Effective mass along ∇x from the ground state's density, in a hexagonal lattice with space group P6₃mc

In the infinite continuum, H = −∇² + (∇²√ρ)/√ρ has ground state √ρ, where

ρ = 1 − 0.25 C₁ − 0.25 C₂
C₁ = [sin x − sin y − sin(x − y)] sin z
C₂ = sin 2z

The coordinates are the phases of the reciprocal basis vectors, in which ∇² = ∂x² + ∂x∂y + ∂y² + 0.5∂z². For small k along ∇x the lowest band is φ|k|². Bound φ = m/m*, which is also a mean-field condensate's superfluid fraction at this density.

Bounds are rounded outwards (lower ones down, upper ones up). Percentages come from the printed numbers.

For periodic u, the state √ρ exp(iκ(x + u)) has energy κ²J, where J = ⟨ρ|∇(x + u)|²⟩ is a mean over the cell. The best u is exact to order κ², so φ = min J. Subdividing the cell proves 0.21 ≤ ρ ≤ 1.79, so φ ≥ 0.21. By Cauchy–Schwarz, any conserved current also gives a lower bound. A uniform one gives φ ≥ 1/⟨1/ρ⟩ ≥ 0.90. At fixed x, ρ averages to 1, so no u(x) improves on φ ≤ 1.

Any u has a residual r = ∇·ρ∇(x + u), and correcting it would lower J by exactly ⟨r (−∇·ρ∇)⁻¹ r⟩. Replacing ρ there by its extremes puts the minimum between J − R/0.21 and J − R/1.79, where R = ⟨r (−∇²)⁻¹ r⟩. These 16 waves are needed, with −∇²f = tf:

wave | t | mean square
f₁ = cos x sin z | 1.5 | 1/4
f₂ = cos y sin z + cos(x − y) sin z | 1.5 | 1/2
f₃ = sin x | 1 | 1/2
f₄ = sin y + sin(x − y) | 1 | 1
f₅ = cos x cos z | 1.5 | 1/4
f₆ = cos y cos z + cos(x − y) cos z | 1.5 | 1/2
f₇ = sin(2x − y) + sin(x + y) | 3 | 1
f₈ = sin x cos 2z | 3 | 1/4
f₉ = sin y cos 2z + sin(x − y) cos 2z | 3 | 1/2
f₁₀ = sin 2x | 4 | 1/2
f₁₁ = sin 2y + sin(2x − 2y) | 4 | 1
f₁₂ = sin(2x − y) cos 2z + sin(x + y) cos 2z | 5 | 1/2
f₁₃ = cos x cos 3z | 5.5 | 1/4
f₁₄ = cos y cos 3z + cos(x − y) cos 3z | 5.5 | 1/2
f₁₅ = sin 2x cos 2z | 6 | 1/4
f₁₆ = sin 2y cos 2z + sin(2x − 2y) cos 2z | 6 | 1/2

∇x·∇C₁ = f₁ − 0.5 f₂ and ∇x·∇C₂ = 0. So u = 0 has r = −0.25 f₁ + 0.125 f₂ and R = 0.25²×(1/4)/1.5 + 0.125²×(1/2)/1.5 ≈ 0.015625, giving 0.925 ≤ φ ≤ 0.992. Next vary u in f₁ and f₂.

−∇·(C₁∇f₁) = (1/8) f₄ − (3/8) f₇ − (3/8) f₉ + (1/2) f₁₀ + (5/8) f₁₂ − (3/4) f₁₅
−∇·(C₂∇f₁) = (1/4) f₅ − (5/4) f₁₃
−∇·(C₁∇f₂) = −(1/4) f₃ + (1/8) f₄ + (3/8) f₇ + (3/4) f₈ − (3/8) f₉ − (1/2) f₁₁ − (5/8) f₁₂ + (3/4) f₁₆
−∇·(C₂∇f₂) = (1/4) f₆ − (5/4) f₁₄

With coefficients c₁ and c₂, J = 1 + 0.125 c₁ − 0.125 c₂ + 0.375 c₁² + 0.75 c₂². Near its minimum, u = −0.17 f₁ + 0.08 f₂ has J ≈ 0.98439 and
r = 0.005 f₁ + 0.005 f₂ − 0.005 f₃ − 0.0028125 f₄ − 0.010625 f₅ + 0.005 f₆ + 0.0234375 f₇ + 0.015 f₈ + 0.0084375 f₉ − 0.02125 f₁₀ − 0.01 f₁₁ − 0.0390625 f₁₂ + 0.053125 f₁₃ − 0.025 f₁₄ + 0.031875 f₁₅ + 0.015 f₁₆.
Then R ≈ 0.000754 (its largest parts being 24% from f₇, 20% from f₁₂ and 17% from f₁₃), so 0.9807 ≤ φ ≤ 0.9840. The best u has the symmetry of ∇x·∇ρ, and all such waves up to a cutoff give:

symmetrized waves in u | J ≤ | φ ≥ | φ ≤ | width/(1 − φ) | time
8 with t ≤ 1.5 | 0.9844 | 0.9809 | 0.9840 | 19% | 0.9 ms
19 with t ≤ 4 | 0.9841 | 0.9819 | 0.9838 | 12% | 0.9 ms
48 with t ≤ 7.5 | 0.98354 | 0.98337 | 0.98352 | 0.91% | 5 ms
108 with t ≤ 13.5 | 0.983493 | 0.983474 | 0.983491 | 0.10% | 2 ms
240 with t ≤ 25 | 0.9834880 | 0.9834860 | 0.9834878 | 0.011% | 8 ms
552 with t ≤ 43.5 | 0.98348739 | 0.98348728 | 0.98348738 | 0.00061% | 32 ms

So 1.01678986 ≤ m*/m ≤ 1.01678997. Second order in ρ − 1 gives 1 − 0.015625, which is provably too high, by about 5.4% of 1 − φ. Along ∇z, φ lies in [0.9500, 0.9501], so that direction is heavier.

Changing the modulation gives:

ρ | second order | certified φ
1 − 0.125 C₁ − 0.125 C₂ | 0.9961 | [0.9960, 0.9961]
1 − 0.25 C₂ | 1 | 1
1 − 0.25 C₁ | 0.9844 | [0.9837, 0.9838]